A spin-5 Bose gas with collision energies 0, 0, 1, 6, 6, 7: bounds for all particle numbers

N bosons of spin f = 5 share one spatial mode, so each has 11 states. With n_F the number of pairs of total spin F = 0, 2, 4, 6, 8, 10,
H = n₄ + 6 n₆ + 6 n₈ + 7 n₁₀.
Bound the ground-state energy E_N for every N, and the energy per pair e = lim 2E_N/N².

Bounds are rounded outwards (lower ones down, upper ones up), and the certificate's constant and x_F terms down. Gaps and percentages come from the printed numbers, and pair fractions are rounded to sum to 1.

The energy per pair is linear in the fractions x_F of pairs with each F, and any condensate bounds it from above. In one Zeeman state the x_F are squared Clebsch–Gordan coefficients, and the energies are about 7 for |5⟩, 6.526 for |4⟩, 6.418 for |3⟩, 5.148 for |2⟩, 4.602 for |1⟩ and 4.470 for |0⟩. The lowest has x = (1/11, 50/429, 18/143, 80/561, 490/2717, 15876/46189). Among all superpositions of two Zeeman states, the following have the two lowest interior minima. The state √p |5⟩ + √(1 − p) |−5⟩ has 7 p² + 7 (1 − p)² + (46513/46189) p(1 − p), which is 693159/184756 ≤ 3.7518 at p = 1/2. The state √p |1⟩ + √(1 − p) |−1⟩ has at most 4.60184 p² + 4.60184 (1 − p)² + 7.38834 p(1 − p), which is at most 4.1481 at p = 1/2. A search over all 11 amplitudes finds nothing below the best of these, so e ≤ 3.7518, with x ≈ (0.091, 0.262, 0.126, 0.020, 0.001, 0.500).

For k = 1, …, 10, the rank-k multipole's square, N + 2 Σ R_k(F) n_F with the 6j symbol R_k(F) = 11{5 5 F; 5 5 k}, isn't negative. So G_k = Σ R_k(F) x_F ≥ −1/(N − 1), which tends to 0. Minimizing over the x_F under such conditions bounds e from below. Start from e ≥ 0 at x₀ = 1, and each time impose the violated one that gains most. Only the closest runners-up are named, and bounds come from the unrounded minima.
1. G₁ = (−30 x₀ − 27 x₂ − 20 x₄ − 9 x₆ + 6 x₈ + 25 x₁₀)/30 is −1 there. Imposing G₁ ≥ 0 gives e ≥ 3.6346, at x₂ = 25/52 and x₁₀ = 27/52. In its place, G₃ (which was −1.0) would give 0.6048, G₅ (which was −1.0) would give no gain and G₇ (which was −1.0) would give no gain.
2. G₈ = (41990 x₀ − 18734 x₂ + 6460 x₄ + 14611 x₆ + 2001 x₈ + 25 x₁₀)/41990 is −0.214 there. Imposing G₈ ≥ 0 gives e ≥ 3.6575, at x₂ ≈ 0.1374, x₄ ≈ 0.3968 and x₁₀ ≈ 0.4658. In its place, G₆ (which was −0.17) would give 3.6555 and G₃ (which was −0.046) would give 3.6387.
3. G₇ = (−6630 x₀ + 3366 x₂ − 2720 x₄ + 2439 x₆ + 1089 x₈ + 25 x₁₀)/6630 is −0.091 there. Imposing G₇ ≥ 0 gives e ≥ 3.6863, at x₀ ≈ 0.1168, x₂ ≈ 0.2895, x₄ ≈ 0.0783 and x₁₀ ≈ 0.5154. In its place, G₄ (which was −0.089) would give 3.6662.
4. G₃ = (−2730 x₀ − 1232 x₂ + 805 x₄ + 1036 x₆ − 924 x₈ + 900 x₁₀)/2730 is −0.054 there. Imposing G₃ ≥ 0 gives e ≥ 3.7480, at x₀ ≈ 0.091, x₂ ≈ 0.263, x₄ ≈ 0.126, x₆ ≈ 0.019 and x₁₀ ≈ 0.501. In its place, G₉ (which was −0.047) would give 3.7480.
All 10 now hold. As Σ x_F = 1,
x₄ + 6 x₆ + 6 x₈ + 7 x₁₀ ≥ 3.748 + 3.4342 G₁ + 4.4054 G₈ + 3.585 G₇ + 1.1342 G₃ + 1.15025 x₈,
so for every N, 3.748 N(N − 1) − 12.5588 N ≤ 2E_N ≤ (693159/184756) N(N − 1). This certificate is rounded.

Unrounded, the best condensate has, for k ≤ 8, G₁ = 0, G₂ ≈ 0.58, G₃ = 0, G₄ ≈ 0.15, G₅ = 0, G₆ ≈ 0.017, G₇ = 0, G₈ ≈ 0.00060. With its energy rounded up to 3.7518, the excess of 0.0038 over 3.748 comes from the certificate's terms (multiplier times value in the unrounded state), led by 4.4054·0.000595 for G₈ (69%) and 1.15025·0.000920 for x₈ (28%). The other 3% is rounding.

Any q of the bosons have at least the q-particle ground energy, so that energy per pair also bounds e. It can be taken for the plain H, or after subtracting the best multiples of the G_k.
q | levels | e ≥, plain | e ≥, with G_k | gap | time
2 | 6 | 0.0000 | 3.7480 | 0.28% | 1 ms
3 | 18 | 2.3756 | 3.7480 | 0.28% | 0.2 s
4 | 55 | 2.3756 | 3.7481 | 0.28% | 0.5 s
6 | 338 | 2.9004 | 3.7485 | 0.25% | 1 s
Gaps are shares of 56/11 − 3.7518, the gain over the mean pair energy. So 3.7485 ≤ e ≤ 3.7518, with the lower bound from the row q = 6, whose own certificate isn't printed. With the energy capped at that upper bound, the linear program proves that the optimal condensate has 0.089 ≤ x₀ and a spin per boson, √(30 G₁), of at most 0.17.

At finite N, the bounds on E_N are:
N | ≥ (same certificate) | ≥ (linear program at this N) | ≤ (diagonalization) | ≤ (condensate)
5 | 6.0 | 26.2 | 29.0 | 37.6
6 | 18.5 | 42.5 | 43.6 | 56.3
8 | 54.7 | 85.9 | 87.9 | 105.1
9 | 78.4 | 113.1 | 117.8 | 135.1
12 | 172.0 | 216.6 | 221.6 | 247.7